Bounds on ground-state properties from bounds on energies

Example 1: F₂ at 2.45 Å (singlet), in cc-pVDZ

F₂, with its nuclei 2.45 Å apart along z. Its nuclei are fixed at these points, in Å:
F1 0 0 −1.225
F2 0 0 1.225
We keep 14 electrons in 26 localized RHF/cc-pVDZ orbitals, and freeze 4 core electrons. Filled in Hartree–Fock: 1 = s(F1), 2 = px(F1), 3 = py(F1), 4 = σ(F1–F2), 5 = s(F2), 6 = px(F2), 7 = py(F2). Empty: 8 = σ*(F1–F2). Outer (empty, and beyond the valence shells): 9–17 = s, px, py, pz, dxy, dyz, dz², dxz, dx²−y² on F1; 18–26 = s, px, py, pz, dxy, dyz, dz², dxz, dx²−y² on F2.

H is the Hamiltonian in these orbitals, defined by its integrals rounded to doubles, and E₀ is its lowest singlet energy, in this finite basis and not the continuum. Energies are in millihartree, measured from the Hartree–Fock energy, rounded to −198.46668 hartree. Hartree–Fock means the solution that our iterations reach, which need not be the lowest. Bounds are proved, rounding errors included, and other numbers are only computed. The bounds are rounded outwards, and the windows between them come from the printed numbers. A solve can stop short of its optimum, usually by under 0.1 millihartree, so two solves of the same program can differ slightly.

A lower bound L comes from a semidefinite program that writes H − L as a sum of squares, plus terms that vanish at this electron number and spin. The P, Q and G conditions supply the squares O†O in which O is a sum of terms a_p a_q (P), of terms a†_p a†_q (Q), or of terms a†_p a_q and a constant (G). The T2′ condition supplies (C + u)†(C + u) + (C + v)(C + v)†, whose three-body parts cancel. Here C is a sum of cubic terms a†_p a_q a_r, and u and v are sums of single annihilators. We use the doublet part of T2′, in which C has spin ½ and is a sum of terms E_pq a_r, where E_pq = a†_p↑ a_q↑ + a†_p↓ a_q↓. The dual program minimizes the energy over one- and two-electron density matrices that give the vanishing terms a zero mean and no allowed square a negative one. No real state need have these relaxed density matrices.

An upper bound comes from a trial state, for which we try two or more choices of orbitals and starting point, suggested by a rough solve with T2′, and keep the most promising. Apart from the bound, we compute the state's second-order perturbation correction, from a random sample of its terms if there are too many to sum. After the rough solve, each solve starts near the trial state's density matrices or from an earlier solution, so a relaxed value that hardly affects the lower bound can stay too close to the trial state's.

A selected-CI trial state of about 2 million determinants in atom-centred orbitals gives E₀ ≤ −591.25, and second-order perturbation theory would lower its energy by 0.11. P, Q and G give E₀ ≥ −706.30, so the window between the bounds is 115.05 wide. Adding T2′ gives E₀ ≥ −600.67, a window of 9.42.

To bound the mean of an observable A, let E(λ) be the lowest singlet energy of H + λ(A − m), where m is the trial state's mean, rounded. Every lowest singlet of H has E(λ) ≤ E₀ + λ(⟨A⟩ − m), and E₀ ≤ U = −591.25. So a lower bound L on E(λ) gives ⟨A⟩ ≥ m − (U − L)/λ if λ > 0, and ⟨A⟩ ≤ m + (U − L)/|λ| if λ < 0.

If the window is W at λ = 0 and L falls by χλ²/2, the best |λ| is √(2W/χ), which bounds ⟨A⟩ to within √(2Wχ). We estimate χ as 2σ²/Δ, where σ² is the squared norm of (A − m)ψ and Δ is its mean excitation energy, both within the determinants of the trial state ψ. Each solve also gives the relaxed mean of A, and so that of H itself, which is L − λ(relaxed mean of A − m). At the best λ this equals U. So we raise |λ| if it lies below U, and lower |λ| if it lies above. For each sign we stop when it is near U, when the relaxed mean of A is nearly at the end of its range, or after four tries.

Observable 1 is the product S·S′ of the spins in the orbitals (σ(F1–F2) ± σ*(F1–F2))/√2, which lie mostly at the bond's two ends. Its mean is −0.375 in Hartree–Fock and m = −0.709 in the trial state. The relaxed density matrices give −0.172 with P, Q and G, and −0.239 with T2′. Here σ² = 0.030 and Δ = 2600, so χ ≈ 2.3×10⁻⁵.

With P, Q and G, W ≈ 120, so we start at |λ| = 3200 and expect ±0.074.
λ | relaxed mean of A | E(λ) ≥ | ⟨A⟩ | relaxed mean of H − U
3200 | −0.748 | −784.14 | ≥ m − 192.89/3200 ≥ −0.770 | −68
5400 | −0.749 | −870.88 | ≥ m − 279.63/5400 ≥ −0.761 | −64
−3200 | 0.182 | −3244.86 | ≤ m + 2653.61/3200 ≤ 0.121 | 198
−1900 | 0.088 | −2148.62 | ≤ m + 1557.37/1900 ≤ 0.111 | −43
−2300 | 0.115 | −2472.43 | ≤ m + 1881.18/2300 ≤ 0.109 | 14
So −0.761 ≤ ⟨A⟩ ≤ 0.109. The lower end is no news, as A ≥ −0.75 in any state.

With T2′, W ≈ 9.4, so we start at |λ| = 900 and expect ±0.021.
λ | relaxed mean of A | E(λ) ≥ | ⟨A⟩ | relaxed mean of H − U
900 | −0.733 | −608.30 | ≥ m − 17.05/900 ≥ −0.728 | 4.6
740 | −0.731 | −604.68 | ≥ m − 13.43/740 ≥ −0.728 | 2.8
650 | −0.729 | −602.77 | ≥ m − 11.52/650 ≥ −0.727 | 1.5
−900 | 0.038 | −1256.96 | ≤ m + 665.71/900 ≤ 0.031 | 6.6
−680 | 0.030 | −1093.48 | ≤ m + 502.23/680 ≤ 0.030 | 0.3
So −0.727 ≤ ⟨A⟩ ≤ 0.030.

Observable 2 is the probability n↑n↓ that σ(F1–F2) holds two electrons. Its mean is 1.000 in Hartree–Fock and m = 0.585 in the trial state. The relaxed density matrices give 0.744 with P, Q and G, and 0.683 with T2′. Here σ² = 0.24 and Δ = 860, so χ ≈ 5.6×10⁻⁴.

With P, Q and G, W ≈ 120, so we start at |λ| = 650 and expect ±0.37.
λ | relaxed mean of A | E(λ) ≥ | ⟨A⟩ | relaxed mean of H − U
650 | 0.007 | −967.63 | ≥ m − 376.38/650 ≥ 0.005 | −1
−650 | 0.985 | −954.15 | ≤ m + 362.90/650 ≤ 1.144 | −103
−2300 | 0.993 | −1622.54 | ≤ m + 1031.29/2300 ≤ 1.034 | −93
−5800 | 0.996 | −3057.85 | ≤ m + 2466.60/5800 ≤ 1.011 | −83
−11000 | 0.998 | −5201.67 | ≤ m + 4610.42/11000 ≤ 1.005 | −67
So 0.005 ≤ ⟨A⟩ ≤ 1.005. The upper end is no news, as A ≤ 1 in any state.

With T2′, W ≈ 9.4, so we start at |λ| = 180 and expect ±0.10.
λ | relaxed mean of A | E(λ) ≥ | ⟨A⟩ | relaxed mean of H − U
180 | 0.339 | −627.41 | ≥ m − 36.16/180 ≥ 0.384 | 8.1
130 | 0.391 | −616.38 | ≥ m − 25.13/130 ≥ 0.391 | 0.1
−180 | 0.973 | −664.16 | ≤ m + 72.91/180 ≤ 0.991 | −3.1
−220 | 0.975 | −679.73 | ≤ m + 88.48/220 ≤ 0.988 | −2.7
−260 | 0.976 | −695.35 | ≤ m + 104.10/260 ≤ 0.986 | −2.4
−310 | 0.977 | −714.97 | ≤ m + 123.72/310 ≤ 0.985 | −2.2
So 0.391 ≤ ⟨A⟩ ≤ 0.985.

Observable 3 is the bond order, half the occupation of σ(F1–F2) minus half that of σ*(F1–F2). Its mean is 1.000 in Hartree–Fock and m = 0.195 in the trial state. The relaxed density matrices give 0.082 with P, Q and G, and 0.091 with T2′. Here σ² = 0.93 and Δ = 740, so χ ≈ 0.0025.

With P, Q and G, W ≈ 120, so we start at |λ| = 310 and expect ±0.77.
λ | relaxed mean of A | E(λ) ≥ | ⟨A⟩ | relaxed mean of H − U
310 | −0.618 | −840.49 | ≥ m − 249.24/310 ≥ −0.609 | 3
−310 | 0.744 | −794.20 | ≤ m + 202.95/310 ≤ 0.850 | −33
−380 | 0.796 | −834.56 | ≤ m + 243.31/380 ≤ 0.836 | −15
So −0.609 ≤ ⟨A⟩ ≤ 0.836.

With T2′, W ≈ 9.4, so we start at |λ| = 87 and expect ±0.22.
λ | relaxed mean of A | E(λ) ≥ | ⟨A⟩ | relaxed mean of H − U
87 | −0.041 | −616.85 | ≥ m − 25.60/87 ≥ −0.100 | −5.1
130 | −0.188 | −629.15 | ≥ m − 37.90/130 ≥ −0.097 | 11.9
110 | −0.081 | −622.61 | ≥ m − 31.36/110 ≥ −0.091 | −1.0
−87 | 0.429 | −607.87 | ≤ m + 16.62/87 ≤ 0.387 | 3.7
−72 | 0.383 | −604.69 | ≤ m + 13.44/72 ≤ 0.382 | 0.1
So −0.091 ≤ ⟨A⟩ ≤ 0.382.

Observable 4 is the ionic weight, the sum of n↑n↓ over the orbitals (σ(F1–F2) ± σ*(F1–F2))/√2, which lie mostly at the bond's two ends. Its mean is 0.500 in Hartree–Fock and m = 0.034 in the trial state. The relaxed density matrices give 1.151 with P, Q and G, and 0.943 with T2′. Here σ² = 0.047 and Δ = 720, so χ ≈ 1.3×10⁻⁴.

With P, Q and G, W ≈ 120, so we start at |λ| = 1400 and expect ±0.18.
λ | relaxed mean of A | E(λ) ≥ | ⟨A⟩ | relaxed mean of H − U
1400 | 0.002 | −716.75 | ≥ m − 125.50/1400 ≥ −0.056 | −81
−1400 | 1.981 | −3406.02 | ≤ m + 2814.77/1400 ≤ 2.045 | −89
−3200 | 1.989 | −6919.06 | ≤ m + 6327.81/3200 ≤ 2.012 | −72
−5700 | 1.993 | −11811.42 | ≤ m + 11220.17/5700 ≤ 2.003 | −54
−8400 | 1.995 | −17102.95 | ≤ m + 16511.70/8400 ≤ 2.000 | −39
So −0.056 ≤ ⟨A⟩ ≤ 2.000. The lower end is no news, as A ≥ 0 in any state. The upper end is no news, as A ≤ 2 in any state.

With T2′, W ≈ 9.4, so we start at |λ| = 380 and expect ±0.049.
λ | relaxed mean of A | E(λ) ≥ | ⟨A⟩ | relaxed mean of H − U
380 | 0.009 | −601.19 | ≥ m − 9.94/380 ≥ 0.007 | −0.4
−380 | 1.964 | −1324.52 | ≤ m + 733.27/380 ≤ 1.964 | 0.1
So 0.007 ≤ ⟨A⟩ ≤ 1.964.

Observable 5 is the number of electrons in the orbitals that Hartree–Fock leaves empty. Its mean is 0.000 in Hartree–Fock and m = 0.927 in the trial state. The relaxed density matrices give 1.646 with P, Q and G, and 1.506 with T2′. Here σ² = 1.1 and Δ = 1500, so χ ≈ 0.0015.

With P, Q and G, W ≈ 120, so we start at |λ| = 400 and expect ±0.60.
λ | relaxed mean of A | E(λ) ≥ | ⟨A⟩ | relaxed mean of H − U
400 | 0.288 | −840.08 | ≥ m − 248.83/400 ≥ 0.304 | 7
−400 | 2.193 | −1185.83 | ≤ m + 594.58/400 ≤ 2.414 | −88
−910 | 2.433 | −1878.68 | ≤ m + 1287.43/910 ≤ 2.342 | 83
−740 | 2.312 | −1633.91 | ≤ m + 1042.66/740 ≤ 2.336 | −18
So 0.304 ≤ ⟨A⟩ ≤ 2.336.

With T2′, W ≈ 9.4, so we start at |λ| = 110 and expect ±0.17.
λ | relaxed mean of A | E(λ) ≥ | ⟨A⟩ | relaxed mean of H − U
110 | 0.598 | −613.46 | ≥ m − 22.21/110 ≥ 0.725 | 14.0
67 | 0.729 | −601.87 | ≥ m − 10.62/67 ≥ 0.768 | 2.6
58 | 0.760 | −600.17 | ≥ m − 8.92/58 ≥ 0.773 | 0.8
−110 | 2.109 | −723.70 | ≤ m + 132.45/110 ≤ 2.132 | −2.4
−130 | 2.112 | −747.36 | ≤ m + 156.11/130 ≤ 2.128 | −2.1
−150 | 2.115 | −771.08 | ≤ m + 179.83/150 ≤ 2.126 | −1.6
So 0.773 ≤ ⟨A⟩ ≤ 2.126.

Observable 6 is the occupation of σ(F1–F2). Its mean is 2.000 in Hartree–Fock and m = 1.195 in the trial state. The relaxed density matrices give 1.649 with P, Q and G, and 1.556 with T2′. Here σ² = 0.94 and Δ = 740, so χ ≈ 0.0025.

With P, Q and G, W ≈ 120, so we start at |λ| = 310 and expect ±0.77.
λ | relaxed mean of A | E(λ) ≥ | ⟨A⟩ | relaxed mean of H − U
310 | 0.348 | −834.16 | ≥ m − 242.91/310 ≥ 0.411 | 20
−310 | 1.973 | −936.46 | ≤ m + 345.21/310 ≤ 2.309 | −104
−1100 | 1.986 | −1557.64 | ≤ m + 966.39/1100 ≤ 2.074 | −96
−3000 | 1.993 | −3068.55 | ≤ m + 2477.30/3000 ≤ 2.021 | −83
−6300 | 1.996 | −5707.81 | ≤ m + 5116.56/6300 ≤ 2.008 | −70
So 0.411 ≤ ⟨A⟩ ≤ 2.008. The upper end is no news, as A ≤ 2 in any state.

With T2′, W ≈ 9.4, so we start at |λ| = 87 and expect ±0.22.
λ | relaxed mean of A | E(λ) ≥ | ⟨A⟩ | relaxed mean of H − U
87 | 0.888 | −608.38 | ≥ m − 17.13/87 ≥ 0.998 | 9.6
59 | 1.006 | −601.46 | ≥ m − 10.21/59 ≥ 1.021 | 0.9
−87 | 1.966 | −661.66 | ≤ m + 70.41/87 ≤ 2.005 | −3.3
−110 | 1.969 | −679.41 | ≤ m + 88.16/110 ≤ 1.997 | −3.0
−140 | 1.970 | −702.64 | ≤ m + 111.39/140 ≤ 1.991 | −2.9
−170 | 1.971 | −725.92 | ≤ m + 134.67/170 ≤ 1.988 | −2.8
So 1.021 ≤ ⟨A⟩ ≤ 1.988.

Example 2: PS⁺ at 3.40 Å (singlet), in 6-31+G

The definitions and methods carry over from above, with every symbol now referring to this example.

PS⁺, with its nuclei 3.40 Å apart along z. Its nuclei are fixed at these points, in Å:
P 0 0 −1.755
S 0 0 1.645
We keep 10 electrons in 24 localized RHF/6-31+G orbitals, and freeze 20 core electrons. Filled in Hartree–Fock: 1 = s(P), 2 = pz(P), 3 = s(S), 4 = px(S), 5 = py(S). Empty: 6 = px(P), 7 = py(P), 8 = pz(S). Outer (empty, and beyond the valence shells): 9–16 = s, s′, px, py, pz, px′, py′, pz′ on P; 17–24 = s, s′, px, py, pz, px′, py′, pz′ on S.

Energies are in millihartree, measured from the Hartree–Fock energy, rounded to −737.63545 hartree.

A selected-CI trial state of about 500,000 determinants in natural orbitals gives E₀ ≤ −257.07, and second-order perturbation theory would lower its energy by 0.09. P, Q and G give E₀ ≥ −301.30, so the window between the bounds is 44.23 wide. Adding T2′ gives E₀ ≥ −271.75, a window of 14.68.

Every lowest singlet of H has E(λ) ≤ E₀ + λ(⟨A⟩ − m), and E₀ ≤ U = −257.07.

Observable 1 is the probability n↑n↓ that pz(S) holds two electrons. Its mean is 0.000 in Hartree–Fock and m = 0.256 in the trial state. The relaxed density matrices give 0.163 with P, Q and G, and 0.166 with T2′. Here σ² = 0.19 and Δ = 130, so χ ≈ 0.0029.

With P, Q and G, W ≈ 44, so we start at |λ| = 170 and expect ±0.51.
λ | relaxed mean of A | E(λ) ≥ | ⟨A⟩ | relaxed mean of H − U
170 | 0.008 | −338.22 | ≥ m − 81.15/170 ≥ −0.222 | −39
550 | 0.001 | −434.36 | ≥ m − 177.29/550 ≥ −0.067 | −37
−170 | 0.878 | −353.73 | ≤ m + 96.66/170 ≤ 0.825 | 9
So −0.067 ≤ ⟨A⟩ ≤ 0.825. The lower end is no news, as A ≥ 0 in any state.

With T2′, W ≈ 15, so we start at |λ| = 100 and expect ±0.29.
λ | relaxed mean of A | E(λ) ≥ | ⟨A⟩ | relaxed mean of H − U
100 | 0.017 | −292.26 | ≥ m − 35.19/100 ≥ −0.096 | −11
230 | 0.004 | −324.35 | ≥ m − 67.28/230 ≥ −0.037 | −9
410 | 0.002 | −369.95 | ≥ m − 112.88/410 ≥ −0.020 | −9
−100 | 0.710 | −289.53 | ≤ m + 32.46/100 ≤ 0.581 | 13
−72 | 0.533 | −278.99 | ≤ m + 21.92/72 ≤ 0.561 | −2
So −0.020 ≤ ⟨A⟩ ≤ 0.561. The lower end is no news, as A ≥ 0 in any state.

Observable 2 is the kinetic energy of the electrons that aren't frozen, in hartree. Its mean is 19.051 in Hartree–Fock and m = 19.271 in the trial state. The relaxed density matrices give 19.298 with P, Q and G, and 19.365 with T2′. Here σ² = 25 and Δ = 1000, so χ ≈ 0.050.

With P, Q and G, W ≈ 44, so we start at |λ| = 42 and expect ±2.1.
λ | relaxed mean of A | E(λ) ≥ | ⟨A⟩ | relaxed mean of H − U
42 | 17.180 | −345.26 | ≥ m − 88.19/42 ≥ 17.171 | 0
−42 | 21.564 | −349.70 | ≤ m + 92.63/42 ≤ 21.477 | 4
So 17.171 ≤ ⟨A⟩ ≤ 21.477.

With T2′, W ≈ 15, so we start at |λ| = 24 and expect ±1.2.
λ | relaxed mean of A | E(λ) ≥ | ⟨A⟩ | relaxed mean of H − U
24 | 18.109 | −284.70 | ≥ m − 27.63/24 ≥ 18.119 | 0
−24 | 20.670 | −289.64 | ≤ m + 32.57/24 ≤ 20.629 | 1
So 18.119 ≤ ⟨A⟩ ≤ 20.629.

Observable 3 is the occupation of px(S). Its mean is 2.000 in Hartree–Fock and m = 1.068 in the trial state. The relaxed density matrices give 1.163 with P, Q and G, and 1.172 with T2′. Here σ² = 0.12 and Δ = 260, so χ ≈ 9.2×10⁻⁴.

With P, Q and G, W ≈ 44, so we start at |λ| = 310 and expect ±0.28.
λ | relaxed mean of A | E(λ) ≥ | ⟨A⟩ | relaxed mean of H − U
310 | 0.033 | −476.84 | ≥ m − 219.77/310 ≥ 0.359 | 101
160 | 0.341 | −330.52 | ≥ m − 73.45/160 ≥ 0.608 | 43
110 | 0.867 | −309.03 | ≥ m − 51.96/110 ≥ 0.595 | −30
140 | 0.600 | −318.61 | ≥ m − 61.54/140 ≥ 0.628 | 4
−310 | 1.978 | −528.16 | ≤ m + 271.09/310 ≤ 1.943 | 11
−270 | 1.974 | −491.78 | ≤ m + 234.71/270 ≤ 1.938 | 10
So 0.628 ≤ ⟨A⟩ ≤ 1.938.

With T2′, W ≈ 15, so we start at |λ| = 180 and expect ±0.17.
λ | relaxed mean of A | E(λ) ≥ | ⟨A⟩ | relaxed mean of H − U
180 | 0.087 | −315.94 | ≥ m − 58.87/180 ≥ 0.740 | 118
54 | 0.996 | −272.90 | ≥ m − 15.83/54 ≥ 0.774 | −12
92 | 0.954 | −276.45 | ≥ m − 19.38/92 ≥ 0.857 | −9
110 | 0.922 | −278.72 | ≥ m − 21.65/110 ≥ 0.871 | −6
−180 | 1.959 | −383.78 | ≤ m + 126.71/180 ≤ 1.772 | 34
−95 | 1.815 | −312.33 | ≤ m + 55.26/95 ≤ 1.650 | 16
−64 | 1.581 | −292.33 | ≤ m + 35.26/64 ≤ 1.619 | −2
So 0.871 ≤ ⟨A⟩ ≤ 1.619.

Observable 4 is the net charge of P, from intrinsic atomic orbitals (built on a minimal ANO-RCC basis), with any outer orbital counted on its own atom. Its mean is 0.967 in Hartree–Fock and m = 0.448 in the trial state. The relaxed density matrices give 0.497 with P, Q and G, and 0.478 with T2′. Here σ² = 0.26 and Δ = 140, so χ ≈ 0.0037.

With P, Q and G, W ≈ 44, so we start at |λ| = 150 and expect ±0.57.
λ | relaxed mean of A | E(λ) ≥ | ⟨A⟩ | relaxed mean of H − U
150 | 0.143 | −322.23 | ≥ m − 65.16/150 ≥ 0.013 | −19
210 | 0.059 | −343.25 | ≥ m − 86.18/210 ≥ 0.037 | −4
−150 | 0.905 | −339.21 | ≤ m + 82.14/150 ≤ 0.996 | −14
−180 | 0.987 | −354.15 | ≤ m + 97.08/180 ≤ 0.988 | 0
So 0.037 ≤ ⟨A⟩ ≤ 0.988.

With T2′, W ≈ 15, so we start at |λ| = 90 and expect ±0.33.
λ | relaxed mean of A | E(λ) ≥ | ⟨A⟩ | relaxed mean of H − U
90 | 0.223 | −280.68 | ≥ m − 23.61/90 ≥ 0.185 | −3
110 | 0.175 | −285.65 | ≥ m − 28.58/110 ≥ 0.188 | 1
−90 | 0.739 | −286.15 | ≤ m + 29.08/90 ≤ 0.772 | −3
−100 | 0.763 | −289.21 | ≤ m + 32.14/100 ≤ 0.770 | −1
So 0.188 ≤ ⟨A⟩ ≤ 0.770.

Observable 5 is the number of electrons in the outer orbitals. Its mean is 0.000 in Hartree–Fock and m = 0.075 in the trial state. The relaxed density matrices give 0.089 with P, Q and G, and 0.066 with T2′. Here σ² = 0.098 and Δ = 1300, so χ ≈ 1.5×10⁻⁴.

With P, Q and G, W ≈ 44, so we start at |λ| = 770 and expect ±0.11.
λ | relaxed mean of A | E(λ) ≥ | ⟨A⟩ | relaxed mean of H − U
770 | 0.023 | −325.06 | ≥ m − 67.99/770 ≥ −0.014 | −28
1300 | 0.013 | −355.60 | ≥ m − 98.53/1300 ≥ −0.001 | −18
1700 | 0.010 | −381.09 | ≥ m − 124.02/1700 ≥ 0.002 | −14
2100 | 0.007 | −407.71 | ≥ m − 150.64/2100 ≥ 0.003 | −8
−770 | 5.777 | −2138.23 | ≤ m + 1881.16/770 ≤ 2.519 | 2509
−83 | 0.115 | −303.44 | ≤ m + 46.37/83 ≤ 0.634 | −43
−240 | 0.252 | −317.46 | ≤ m + 60.39/240 ≤ 0.327 | −18
−300 | 0.973 | −342.95 | ≤ m + 85.88/300 ≤ 0.362 | 184
So 0.003 ≤ ⟨A⟩ ≤ 0.327.

With T2′, W ≈ 15, so we start at |λ| = 450 and expect ±0.067.
λ | relaxed mean of A | E(λ) ≥ | ⟨A⟩ | relaxed mean of H − U
450 | 0.026 | −287.11 | ≥ m − 30.04/450 ≥ 0.008 | −8
700 | 0.018 | −300.37 | ≥ m − 43.30/700 ≥ 0.013 | −3
830 | 0.016 | −307.92 | ≥ m − 50.85/830 ≥ 0.013 | −2
−450 | 3.108 | −574.63 | ≤ m + 317.56/450 ≤ 0.781 | 1047
−45 | 0.075 | −271.62 | ≤ m + 14.55/45 ≤ 0.399 | −15
−150 | 0.110 | −273.38 | ≤ m + 16.31/150 ≤ 0.184 | −11
−200 | 0.142 | −275.71 | ≤ m + 18.64/200 ≤ 0.169 | −5
So 0.013 ≤ ⟨A⟩ ≤ 0.169.

Example 3: SiN⁻ at 1.85 Å (singlet), in 6-31G*

The definitions and methods carry over from above, with every symbol now referring to this example.

SiN⁻, with its nuclei 1.85 Å apart along z. Its nuclei are fixed at these points, in Å:
Si 0 0 −0.617
N 0 0 1.233
We keep 10 electrons in 26 localized RHF/6-31G* orbitals, and freeze 12 core electrons. Filled in Hartree–Fock: 1 = s(Si), 2 = σ(Si–N), 3 = πx(Si–N), 4 = πy(Si–N), 5 = sp(N). Empty: 6 = σ*(Si–N), 7 = πx*(Si–N), 8 = πy*(Si–N). Outer (empty, and beyond the valence shells): 9–17 = s, px, py, pz, dxy, dyz, dz², dxz, dx²−y² on Si; 18–26 = s, px, py, pz, dxy, dyz, dz², dxz, dx²−y² on N.

Energies are in millihartree, measured from the Hartree–Fock energy, rounded to −343.22753 hartree.

A selected-CI trial state of about 500,000 determinants in localized orbitals gives E₀ ≤ −324.25, and second-order perturbation theory would lower its energy by 2.2. P, Q and G give E₀ ≥ −401.59, so the window between the bounds is 77.34 wide. Adding T2′ gives E₀ ≥ −331.27, a window of 7.02.

Every lowest singlet of H has E(λ) ≤ E₀ + λ(⟨A⟩ − m), and E₀ ≤ U = −324.25.

Observable 1 is the probability n↑n↓ that σ*(Si–N) holds two electrons. Its mean is 0.000 in Hartree–Fock and m = 0.009 in the trial state. The relaxed density matrices give 0.020 with P, Q and G, and 0.011 with T2′. Here σ² = 0.0093 and Δ = 1300, so χ ≈ 1.4×10⁻⁵.

With P, Q and G, W ≈ 77, so we start at |λ| = 3300 and expect ±0.046.
λ | relaxed mean of A | E(λ) ≥ | ⟨A⟩ | relaxed mean of H − U
3300 | 0.000 | −425.85 | ≥ m − 101.60/3300 ≥ −0.022 | −72
−3300 | 0.982 | −2965.03 | ≤ m + 2640.78/3300 ≤ 0.810 | 570
−1000 | 0.902 | −775.68 | ≤ m + 451.43/1000 ≤ 0.461 | 442
−350 | 0.095 | −417.36 | ≤ m + 93.11/350 ≤ 0.276 | −63
−570 | 0.346 | −455.46 | ≤ m + 131.21/570 ≤ 0.240 | 61
So −0.022 ≤ ⟨A⟩ ≤ 0.240. The lower end is no news, as A ≥ 0 in any state.

With T2′, W ≈ 7.0, so we start at |λ| = 1000 and expect ±0.014.
λ | relaxed mean of A | E(λ) ≥ | ⟨A⟩ | relaxed mean of H − U
1000 | 0.0021 | −335.76 | ≥ m − 11.51/1000 ≥ −0.003 | −4.6
1800 | 0.0011 | −341.74 | ≥ m − 17.49/1800 ≥ −0.001 | −3.3
−1000 | 0.9158 | −668.82 | ≤ m + 344.57/1000 ≤ 0.354 | 562.2
−100 | 0.015 | −331.63 | ≤ m + 7.38/100 ≤ 0.083 | −6.8
−270 | 0.027 | −333.55 | ≤ m + 9.30/270 ≤ 0.044 | −4.4
−350 | 0.039 | −335.45 | ≤ m + 11.20/350 ≤ 0.041 | −0.7
So −0.001 ≤ ⟨A⟩ ≤ 0.041. The lower end is no news, as A ≥ 0 in any state.

Observable 2 is the occupation of σ*(Si–N). Its mean is 0.000 in Hartree–Fock and m = 0.062 in the trial state. The relaxed density matrices give 0.085 with P, Q and G, and 0.067 with T2′. Here σ² = 0.077 and Δ = 1300, so χ ≈ 1.2×10⁻⁴.

With P, Q and G, W ≈ 77, so we start at |λ| = 1100 and expect ±0.14.
λ | relaxed mean of A | E(λ) ≥ | ⟨A⟩ | relaxed mean of H − U
1100 | 0.015 | −433.30 | ≥ m − 109.05/1100 ≥ −0.038 | −57
2300 | 0.007 | −495.85 | ≥ m − 171.60/2300 ≥ −0.013 | −45
3600 | 0.003 | −570.24 | ≥ m − 245.99/3600 ≥ −0.007 | −34
5000 | 0.002 | −653.22 | ≥ m − 328.97/5000 ≥ −0.004 | −29
−1100 | 1.925 | −1886.54 | ≤ m + 1562.29/1100 ≤ 1.483 | 487
−370 | 1.654 | −577.08 | ≤ m + 252.83/370 ≤ 0.746 | 336
−150 | 0.184 | −410.67 | ≤ m + 86.42/150 ≤ 0.639 | −68
−250 | 0.621 | −438.22 | ≤ m + 113.97/250 ≤ 0.518 | 26
So −0.004 ≤ ⟨A⟩ ≤ 0.518. The lower end is no news, as A ≥ 0 in any state.

With T2′, W ≈ 7.0, so we start at |λ| = 340 and expect ±0.041.
λ | relaxed mean of A | E(λ) ≥ | ⟨A⟩ | relaxed mean of H − U
340 | 0.031 | −337.05 | ≥ m − 12.80/340 ≥ 0.024 | −2.3
430 | 0.027 | −339.99 | ≥ m − 15.74/430 ≥ 0.025 | −0.7
−340 | 1.557 | −431.38 | ≤ m + 107.13/340 ≤ 0.378 | 401.2
−36 | 0.075 | −331.58 | ≤ m + 7.33/36 ≤ 0.266 | −6.9
−110 | 0.104 | −333.48 | ≤ m + 9.23/110 ≤ 0.146 | −4.6
−140 | 0.122 | −334.99 | ≤ m + 10.74/140 ≤ 0.139 | −2.3
So 0.025 ≤ ⟨A⟩ ≤ 0.139.

Observable 3 is the kinetic energy of the electrons that aren't frozen, in hartree. Its mean is 14.113 in Hartree–Fock and m = 14.764 in the trial state. The relaxed density matrices give 14.930 with P, Q and G, and 14.793 with T2′. Here σ² = 16 and Δ = 1500, so χ ≈ 0.021.

With P, Q and G, W ≈ 77, so we start at |λ| = 86 and expect ±1.8.
λ | relaxed mean of A | E(λ) ≥ | ⟨A⟩ | relaxed mean of H − U
86 | 12.672 | −487.66 | ≥ m − 163.41/86 ≥ 12.863 | 17
−86 | 17.662 | −529.83 | ≤ m + 205.58/86 ≤ 17.155 | 44
−67 | 17.016 | −480.96 | ≤ m + 156.71/67 ≤ 17.103 | −6
So 12.863 ≤ ⟨A⟩ ≤ 17.103.

With T2′, W ≈ 7.0, so we start at |λ| = 26 and expect ±0.54.
λ | relaxed mean of A | E(λ) ≥ | ⟨A⟩ | relaxed mean of H − U
26 | 14.067 | −340.04 | ≥ m − 15.79/26 ≥ 14.156 | 2.3
22 | 14.175 | −337.47 | ≥ m − 13.22/22 ≥ 14.163 | −0.3
−26 | 15.565 | −341.96 | ≤ m + 17.71/26 ≤ 15.446 | 3.1
−21 | 15.413 | −338.33 | ≤ m + 14.08/21 ≤ 15.435 | −0.5
So 14.163 ≤ ⟨A⟩ ≤ 15.435.

Observable 4 is the number of electrons in the outer orbitals. Its mean is 0.000 in Hartree–Fock and m = 0.115 in the trial state. The relaxed density matrices give 0.168 with P, Q and G, and 0.127 with T2′. Here σ² = 0.18 and Δ = 2300, so χ ≈ 1.6×10⁻⁴.

With P, Q and G, W ≈ 77, so we start at |λ| = 980 and expect ±0.16.
λ | relaxed mean of A | E(λ) ≥ | ⟨A⟩ | relaxed mean of H − U
980 | 0.053 | −424.92 | ≥ m − 100.67/980 ≥ 0.012 | −40
1500 | 0.037 | −461.94 | ≥ m − 137.69/1500 ≥ 0.023 | −21
1800 | 0.030 | −486.44 | ≥ m − 162.19/1800 ≥ 0.024 | −9
−980 | 6.787 | −3455.92 | ≤ m + 3131.67/980 ≤ 3.311 | 3407
−120 | 0.223 | −410.91 | ≤ m + 86.66/120 ≤ 0.838 | −74
−310 | 0.745 | −456.45 | ≤ m + 132.20/310 ≤ 0.542 | 63
−260 | 0.404 | −435.51 | ≤ m + 111.26/260 ≤ 0.543 | −36
So 0.024 ≤ ⟨A⟩ ≤ 0.542.

With T2′, W ≈ 7.0, so we start at |λ| = 300 and expect ±0.047.
λ | relaxed mean of A | E(λ) ≥ | ⟨A⟩ | relaxed mean of H − U
300 | 0.080 | −335.78 | ≥ m − 11.53/300 ≥ 0.076 | −1.0
−300 | 0.408 | −357.39 | ≤ m + 33.14/300 ≤ 0.226 | 54.8
−91 | 0.155 | −333.54 | ≤ m + 9.29/91 ≤ 0.218 | −5.6
−150 | 0.181 | −336.64 | ≤ m + 12.39/150 ≤ 0.198 | −2.5
−170 | 0.193 | −338.07 | ≤ m + 13.82/170 ≤ 0.197 | −0.6
So 0.076 ≤ ⟨A⟩ ≤ 0.197.

Observable 5 is the dipole moment along z, about the origin, in atomic units, with the nuclei and any core included. Its mean is −0.950 in Hartree–Fock and m = −0.473 in the trial state. The relaxed density matrices give −0.380 with P, Q and G, and −0.450 with T2′. Here σ² = 10 and Δ = 540, so χ ≈ 0.037.

With P, Q and G, W ≈ 77, so we start at |λ| = 65 and expect ±2.4.
λ | relaxed mean of A | E(λ) ≥ | ⟨A⟩ | relaxed mean of H − U
65 | −3.547 | −500.05 | ≥ m − 175.80/65 ≥ −3.178 | 24
56 | −3.129 | −474.31 | ≥ m − 150.06/56 ≥ −3.153 | −1
−65 | 3.004 | −516.90 | ≤ m + 192.65/65 ≤ 2.491 | 33
−53 | 2.369 | −478.98 | ≤ m + 154.73/53 ≤ 2.447 | −4
So −3.153 ≤ ⟨A⟩ ≤ 2.447.

With T2′, W ≈ 7.0, so we start at |λ| = 19 and expect ±0.72.
λ | relaxed mean of A | E(λ) ≥ | ⟨A⟩ | relaxed mean of H − U
19 | −1.417 | −340.05 | ≥ m − 15.80/19 ≥ −1.305 | 2.1
16 | −1.267 | −337.44 | ≥ m − 13.19/16 ≥ −1.298 | −0.5
−19 | 0.533 | −341.01 | ≤ m + 16.76/19 ≤ 0.410 | 2.4
−16 | 0.377 | −338.23 | ≤ m + 13.98/16 ≤ 0.401 | −0.4
So −1.298 ≤ ⟨A⟩ ≤ 0.401.

Observable 6 is the bond order, half the occupation of πy(Si–N) minus half that of πy*(Si–N). Its mean is 1.000 in Hartree–Fock and m = 0.816 in the trial state. The relaxed density matrices give 0.758 with P, Q and G, and 0.800 with T2′. Here σ² = 0.25 and Δ = 710, so χ ≈ 7.0×10⁻⁴.

With P, Q and G, W ≈ 77, so we start at |λ| = 470 and expect ±0.33.
λ | relaxed mean of A | E(λ) ≥ | ⟨A⟩ | relaxed mean of H − U
470 | −0.862 | −932.13 | ≥ m − 607.88/470 ≥ −0.478 | 181
240 | −0.628 | −564.77 | ≥ m − 240.52/240 ≥ −0.187 | 106
150 | −0.086 | −453.33 | ≥ m − 129.08/150 ≥ −0.045 | 6
−470 | 0.942 | −436.99 | ≤ m + 112.74/470 ≤ 1.056 | −54
−890 | 0.966 | −495.94 | ≤ m + 171.69/890 ≤ 1.009 | −38
−1300 | 0.975 | −559.55 | ≤ m + 235.30/1300 ≤ 0.997 | −29
−1700 | 0.981 | −624.44 | ≤ m + 300.19/1700 ≤ 0.993 | −20
So −0.045 ≤ ⟨A⟩ ≤ 0.993.

With T2′, W ≈ 7.0, so we start at |λ| = 140 and expect ±0.099.
λ | relaxed mean of A | E(λ) ≥ | ⟨A⟩ | relaxed mean of H − U
140 | 0.041 | −366.70 | ≥ m − 42.45/140 ≥ 0.512 | 66.0
39 | 0.732 | −333.08 | ≥ m − 8.83/39 ≥ 0.589 | −5.6
65 | 0.651 | −336.23 | ≥ m − 11.98/65 ≥ 0.631 | −1.3
−140 | 0.894 | −337.04 | ≤ m + 12.79/140 ≤ 0.908 | −1.9
−170 | 0.903 | −339.51 | ≤ m + 15.26/170 ≤ 0.906 | −0.5
So 0.631 ≤ ⟨A⟩ ≤ 0.906.